Sharing out the kinetic energy in H₆⁵⁺ as a piece of the face-centred cubic lattice

Nuclei 1–6, each of charge 1, are fixed at (0,0,0), (0,0,2), (0,1,1), (1,0,1), (1,1,2) and (2,2,2), in units of 1.2/√2. An electron in ℝ³, at distances r₁, …, r₆ from them, has H = −½Δ − 1/r₁ − … − 1/r₆ in atomic units. How well do fragments of fewer than 6 nuclei bound its ground energy E from below?

Bounds are rounded outwards (lower ones down, upper ones up). Gaps, and the percentages of them closed, come from the printed bounds.

The point group Cs makes the sites within {3,4} equivalent. The distances are
site | to 1 | to 2 | to 3 | to 4 | to 5 | to 6
1 | 0 | 1.70 | 1.2 | 1.2 | 2.08 | 2.94
2 | 1.70 | 0 | 1.2 | 1.2 | 1.2 | 2.4
3 | 1.2 | 1.2 | 0 | 1.2 | 1.2 | 2.08
5 | 2.08 | 1.2 | 1.2 | 1.2 | 0 | 1.2
6 | 2.94 | 2.4 | 2.08 | 2.08 | 1.2 | 0

If H is an average of Hamiltonians with charges on fewer sites, E is at least the average of their ground energies, since H's ground state is a trial state for each of these fragments. If each fragment's weight is shared among its images under Cs, it's enough to match the total charges 1 on {1}, 1 on {2}, 2 on {3,4}, 1 on {5} and 1 on {6}. Single atoms do best with charge 6 each and the weights 1/6, 1/6, 1/3, 1/6 and 1/6, which gives E ≥ −18. For more sites, a search with linear programs picks weights, and charges in steps of 0.5. Beyond pairs it skips some sets of sites, favouring the most spread out. Pairs are certified in spheroidal coordinates, larger fragments by Birman–Schwinger.

With nearest-neighbour pairs:
−½Δ − 3/r₁ − 3/r₃ (sites 1.2 apart) ≥ −7.520, weight 1/3
−½Δ − 3/r₂ − 3/r₃ (sites 1.2 apart) ≥ −7.520, weight 1/3
−½Δ − 3/r₅ − 3/r₆ (sites 1.2 apart) ≥ −7.520, weight 1/3
The charges add up: (1/3)(3) = 1 on {1}; (1/3)(3) = 1 on {2}; (1/3)(3) + (1/3)(3) = 2 on {3,4}; (1/3)(3) = 1 on {5}; (1/3)(3) = 1 on {6}. So E ≥ −(1/3)(7.520) − (1/3)(7.520) − (1/3)(7.520) ≥ −7.520.

With all pairs:
−½Δ − 3/r₁ − 3/r₅ (sites 2.08 apart) ≥ −6.034, weight 1/3
−½Δ − 3/r₂ − 3/r₆ (sites 2.4 apart) ≥ −5.794, weight 1/3
−½Δ − 3/r₃ − 3/r₄ (sites 1.2 apart) ≥ −7.520, weight 1/3
The charges add up: (1/3)(3) = 1 on {1}; (1/3)(3) = 1 on {2}; (1/3)(6) = 2 on {3,4}; (1/3)(3) = 1 on {5}; (1/3)(3) = 1 on {6}. So E ≥ −(1/3)(6.034) − (1/3)(5.794) − (1/3)(7.520) ≥ −6.450.

With triples:
−½Δ − 2/r₁ − 1.5/r₂ − 2/r₅ (sites 1.70, 2.08, 1.2 apart) ≥ −4.522, weight 6/13
−½Δ − 2.5/r₁ − 2/r₂ − 2.5/r₅ ≥ −6.351, weight 2/65
−½Δ − 2/r₂ − 2/r₃ − 2/r₄ (sites 1.2, 1.2, 1.2 apart) ≥ −6.126, weight 7/65
−½Δ − 2/r₂ − 2/r₃ − 2.5/r₆ (sites 1.2, 2.4, 2.08 apart) ≥ −5.271, weight 1/65
−½Δ − 2/r₃ − 2/r₄ − 2.5/r₆ (sites 1.2, 2.08, 2.08 apart) ≥ −5.389, weight 5/13
The charges add up: (6/13)(2) + (2/65)(2.5) = 1 on {1}; (6/13)(1.5) + (2/65)(2) + (7/65)(2) + (1/65)(2) = 1 on {2}; (7/65)(4) + (1/65)(2) + (5/13)(4) = 2 on {3,4}; (6/13)(2) + (2/65)(2.5) = 1 on {5}; (1/65)(2.5) + (5/13)(2.5) = 1 on {6}. So E ≥ −(6/13)(4.522) − (2/65)(6.351) − (7/65)(6.126) − (1/65)(5.271) − (5/13)(5.389) ≥ −5.096.

With quadruples:
−½Δ − 2/r₁ − 1.5/r₂ − 2/r₅ (sites 1.70, 2.08, 1.2 apart) ≥ −4.522, weight 1/6
−½Δ − 2/r₁ − 1.5/r₃ − 2/r₅ − 0.5/r₆ (sites 1.2, 2.08, 2.94, 1.2, 2.08, 1.2 apart) ≥ −5.062, weight 1/3
−½Δ − 1.5/r₂ − 1.5/r₃ − 1.5/r₄ − 1.5/r₆ (sites 1.2, 1.2, 2.4, 1.2, 2.08, 2.08 apart) ≥ −4.851, weight 1/3
−½Δ − 1.5/r₂ − 1.5/r₃ − 1.5/r₄ − 2/r₆ ≥ −5.108, weight 1/6
The charges add up: (1/6)(2) + (1/3)(2) = 1 on {1}; (1/6)(1.5) + (1/3)(1.5) + (1/6)(1.5) = 1 on {2}; (1/3)(1.5) + (1/3)(3) + (1/6)(3) = 2 on {3,4}; (1/6)(2) + (1/3)(2) = 1 on {5}; (1/3)(0.5) + (1/3)(1.5) + (1/6)(2) = 1 on {6}. So E ≥ −(1/6)(4.522) − (1/3)(5.062) − (1/3)(4.851) − (1/6)(5.108) ≥ −4.910.

All 6 nuclei together, with 10 Sturmian shells each, give −4.5736 ≤ E ≤ −4.5679 in 2.5 s. Gaps are measured from −4.5679.
fragments | site sets tried | lower | gap/(−E) | previous gap closed | added time
atoms | 5 | −18 | 294% | – | –
nearest-neighbour pairs | 6 | −7.520 | 65% | 78% | 0.1 s
all pairs | 11 | −6.450 | 41% | 36% | 0.3 s
triples | 9 | −5.096 | 12% | 72% | 16 s
quadruples | 7 | −4.910 | 7.5% | 35% | 29 s

By weight, the chosen pairs are 1.89 apart, against 1.61 over all 15 pairs. Searching again without one pair and its equivalents takes −6.450 to −6.677 for {1,5}, −6.530 for {2,6} and −6.530 for {3,4}. The pair bound lets each fragment choose its own state, with these uncertified moments:
state | ⟨−½Δ⟩ | ⟨1/r⟩ at 1 | ⟨1/r⟩ at 2 | ⟨1/r⟩ at 3,4 | ⟨1/r⟩ at 5 | ⟨1/r⟩ at 6
{1,5}, charges 3, 3 | 4.17 | 1.70 | – | – | 1.70 | –
{2,6}, charges 3, 3 | 4.30 | – | 1.68 | – | – | 1.68
{3,4}, charges 3, 3 | 4.01 | – | – | 1.92 | – | –
all 6 | 1.3 | 0.789 | 1.04 | 1.18 | 1.10 | 0.551
On average they pay 4.16 of kinetic energy for 10.6 of attraction, where the real state pays 1.3 for 5.9.

The nuclei repel by at least 10.28, so the −7.520 from nearest-neighbour pairs, unlike the atoms' bound, puts this geometry above −0.5, the energy of hydrogen and 5 distant bare nuclei.